Local energies for Rydberg atoms with blockade on a graph of five sites and six bonds

The bonds ⟨ij⟩ are 1–2, 1–3, 2–3, 2–4, 3–4, 4–5. Each atom is 0 or 1 (excited, at energy δ), and bonded atoms are never both excited. Each allowed flip has amplitude −g. Enclose the lowest eigenvalue E₀ for
  (a) g = 2; δ = 1
  (b) g = 2 on site 5 and 1 elsewhere; δ = −4 on site 5 and −3 elsewhere

Bounds are rounded outwards (lower ones down, upper ones up). Percentages come from the rounded numbers as printed.

(a) No off-diagonal element is positive, so by Perron–Frobenius some ground state is nonnegative and has every symmetry. Up to the site permutation (2 3), the amplitudes (with their weights) are ψ₁ on 00000 (1), ψ₂ on 10000 (1), ψ₃ on 01000 (2), ψ₄ on 00010 (1), ψ₅ on 00001 (1), ψ₆ on 10010 (1), ψ₇ on 10001 (1), ψ₈ on 01001 (2). The weight w counts the configurations that share an amplitude. H is symmetric for the squared norm Σ wψ², and ⟨H⟩ = Σ wψ(Hψ)/Σ wψ². On the amplitudes, H acts as
  (Hψ)₁ = −2ψ₂ − 4ψ₃ − 2ψ₄ − 2ψ₅
  (Hψ)₂ = −2ψ₁ + ψ₂ − 2ψ₆ − 2ψ₇
  (Hψ)₃ = −2ψ₁ + ψ₃ − 2ψ₈
  (Hψ)₄ = −2ψ₁ + ψ₄ − 2ψ₆
  (Hψ)₅ = −2ψ₁ + ψ₅ − 2ψ₇ − 4ψ₈
  (Hψ)₆ = −2ψ₂ − 2ψ₄ + 2ψ₆
  (Hψ)₇ = −2ψ₂ − 2ψ₅ + 2ψ₇
  (Hψ)₈ = −2ψ₃ − 2ψ₅ + 2ψ₈
The row sums are −10, −5, −3, −3, −7, −2, −2, −2, so E₀ ≥ −10 (Gershgorin).

For any positive ψ, the lowest level is a weighted average of the entry-by-entry ratios Hψ/ψ, as the overlap of ψ with that nonnegative ground state shows. So the least ratio is a lower bound (Barta), while ⟨H⟩ is an upper bound. ψ = (6, 3, 3, 3, 4, 2, 2, 2) gives Hψ = (−32, −17, −13, −13, −20, −8, −10, −10), with ratios of about −5.33, −5.67, −4.33, −4.33, −5, −4, −5, −5. The least gives E₀ ≥ −17/3 ≥ −5.6667, and ⟨H⟩ = (−192 − 51 − 78 − 39 − 80 − 16 − 20 − 40)/(36 + 9 + 18 + 9 + 16 + 4 + 4 + 8) = −129/26 ≤ −4.9615.

ψ = (16, 9, 7, 7, 11, 5, 6, 5) gives Hψ = (−82, −45, −35, −35, −53, −22, −28, −26), with ratios of about −5.125, −5, −5, −5, −4.82, −4.4, −4.67, −5.2. The least gives E₀ ≥ −26/5 = −5.2, and ⟨H⟩ = (−1312 − 405 − 490 − 245 − 583 − 110 − 168 − 260)/(256 + 81 + 98 + 49 + 121 + 25 + 36 + 50) = −3573/716 ≤ −4.9902.

Hence −5.2 ≤ E₀ ≤ −4.9902, a gap of 4.2% of the trial energy's depth below the best unsymmetrized configuration (at 0). Numerically (uncertified) E₀ ≈ −4.9955, so the lower bound has 97% of the slack.

(b) Now
  (Hψ)₁ = −ψ₂ − 2ψ₃ − ψ₄ − 2ψ₅
  (Hψ)₂ = −ψ₁ − 3ψ₂ − ψ₆ − 2ψ₇
  (Hψ)₃ = −ψ₁ − 3ψ₃ − 2ψ₈
  (Hψ)₄ = −ψ₁ − 3ψ₄ − ψ₆
  (Hψ)₅ = −2ψ₁ − 4ψ₅ − ψ₇ − 2ψ₈
  (Hψ)₆ = −ψ₂ − ψ₄ − 6ψ₆
  (Hψ)₇ = −2ψ₂ − ψ₅ − 7ψ₇
  (Hψ)₈ = −2ψ₃ − ψ₅ − 7ψ₈
The row sums are −6, −7, −6, −5, −9, −8, −10, −10, so E₀ ≥ −10.

ψ = (3, 3, 3, 1, 5, 2, 6, 6) gives Hψ = (−20, −26, −24, −8, −44, −16, −53, −53), with ratios of about −6.67, −8.67, −8, −8, −8.8, −8, −8.83, −8.83. The least gives E₀ ≥ −53/6 ≥ −8.8334, and ⟨H⟩ = (−60 − 78 − 144 − 8 − 220 − 32 − 318 − 636)/(9 + 9 + 18 + 1 + 25 + 4 + 36 + 72) = −748/87 ≤ −8.5977.

ψ = (6, 8, 7, 2, 13, 4, 17, 16) gives Hψ = (−50, −68, −59, −16, −113, −34, −148, −139), with ratios of about −8.33, −8.5, −8.43, −8, −8.69, −8.5, −8.71, −8.69. The least gives E₀ ≥ −148/17 ≥ −8.7059, and ⟨H⟩ = (−300 − 544 − 826 − 32 − 1469 − 136 − 2516 − 4448)/(36 + 64 + 98 + 4 + 169 + 16 + 289 + 512) ≤ −8.6456.

Hence −8.7059 ≤ E₀ ≤ −8.6456, a gap of 3.7% of the trial energy's depth below the best unsymmetrized configuration (at −7). Numerically E₀ ≈ −8.6482, so the lower bound has 96% of the slack.